A strict-correlation bound on the ground state of two electrons hopping on 10 sites of a honeycomb lattice

A finite lattice model has two spin-polarized electrons, at most one per site. Along two unit vectors at 60°, the sites are A (2,0), B (2,1), C (3,1), D (0,2), E (1,2), F (3,2), G (4,2), H (2,3), J (4,3), K (2,4):

    A
     B C
  D E   F G
       H   J
        K

The gate-screened pair energy 200(1/r − 1/√(r² + 36)) is rounded to w = 167, 83, 68, 45, 37, 29, 27, 22, 19, 17 at squared distances r² = 1, 3, 4, 7, 9, 12, 13, 16, 19, 21. A trap 50r² around F gives the rounded site energies v = A 350, B 150, C 50, D 450, E 200, F 0, G 50, H 50, J 150, K 150. With n_i counting the particles on site i, the Hamiltonian is Ĥ = T + Σ v_i n_i + W, where W is the total repulsion and T hops with amplitude −t = −50 along the bonds AB, BC, BE, CF, DE, FG, FH, GJ, HK. E₀ is its lowest eigenvalue.

Bounds are rounded outwards (lower ones down, upper ones up). Gaps come from the printed numbers.

The pair energies are
    B   C  D   E   F   G   H   J   K
A 167  83 68  83  45  29  37  19  22
B     167 83 167  83  45  68  29  37
C         45  83 167  83  83  45  45
D            167  37  22  45  17  29
E                 68  37  83  27  45
F                    167 167  83  83
G                         83 167  68
H                             68 167
J                                 83

Upper bounds. Without hopping, a best configuration (list of occupied sites) is CG, with repulsion 83 and site energy 100, so E₀ ≤ 183. A trial vector from diagonalizing 45 states gives E₀ ≤ 63.80, with ⟨n⟩ = A 0.01, B 0.29, C 0.57, D 0.0009, E 0.04, F 0.40, G 0.35, H 0.23, J 0.07, K 0.04. Gaps are relative to the 119.20 that hopping gains.

Lower bounds. For any potential u, Ĥ = (T + Σ (v_i + u_i) n_i) + (W − Σ u_i n_i). The first part describes free fermions, and is at least the sum of its lowest filled levels, which are rounded down here. The second is classical, and is at least its minimum over the 45 configurations.
1. Take u = 0. The filled levels sum to −69.54 + 26.67 = −42.87. The classical minimum is 17, at DJ. So E₀ ≥ −25.87 (gap 75%).
2. Take u = −v, which leaves bare hopping. The filled levels sum to −105.43 − 83.62 = −189.05. The classical minimum is 83 + 100 = 183, at CG (tied with CH and GH). So E₀ ≥ −6.05 (gap 59%).
3. Take the mean field of the trial occupations, Σ_{j≠i} w_ij ⟨n_j⟩, rounded and shifted: u = (46, 80, 81, 0, 68, 136, 70, 86, 54, 48). The filled levels sum to 37.38 + 100.30 = 137.68. The classical minimum is 45 − 182 = −137, at AF. So E₀ ≥ 0.68 (gap 53%).
4. Maximize over u, which is Kohn–Sham theory with the strictly correlated functional, and round: u = (8, 46, 92, 0, 31, 131, 85, 85, 46, 46). The filled levels sum to 39.00 + 103.66 = 142.66. The classical minimum is 45 − 139 = −94, at AF (tied with BF, CG, CH, DF, EF, FJ and FK). So E₀ ≥ 48.66 (gap 13%).

Before u is rounded, mixtures of the free ground states and of the classical minima share one density, A 0.01, B 0.29, C 0.56, D 0.001, E 0.05, F 0.44, G 0.28, H 0.28, J 0.05, K 0.05 (uncertified; rounding makes them total 2.01). The determinant of the filled levels is itself a trial state, with energy at most 66.1. The gap of 15.14 has two sources: the trial vector lies 1.95 above step 4's sum of levels and 13.19 above its classical minimum. Eight of the vector's likeliest configurations are
configuration | repulsion W | Σu | W − Σu above its minimum | probability
CG | 83 | 177 | 0 | 0.205
CF | 167 | 223 | 38 | 0.151
CH | 83 | 177 | 0 | 0.147
BF | 83 | 177 | 0 | 0.126
BG | 45 | 131 | 8 | 0.088
BH | 68 | 131 | 31 | 0.052
FG | 167 | 216 | 45 | 0.042
CJ | 45 | 138 | 1 | 0.036

Changing the hopping, with u optimized anew and each gap relative to that hopping's gain:
t | E₀ ≥, with u = 0 | E₀ ≥, best u | E₀ ≤ | gap
3 | 66.3 | 181.28 | 181.95 | 64%
10 | 60.5 | 168.20 | 172.80 | 45%
30 | 24.1 | 111.52 | 124.15 | 21%
50 | −25.9 | 48.66 | 63.80 | 13%
100 | −178.9 | −120.72 | −105.19 | 5.4%
300 | −897.8 | −852.94 | −838.95 | 1.4%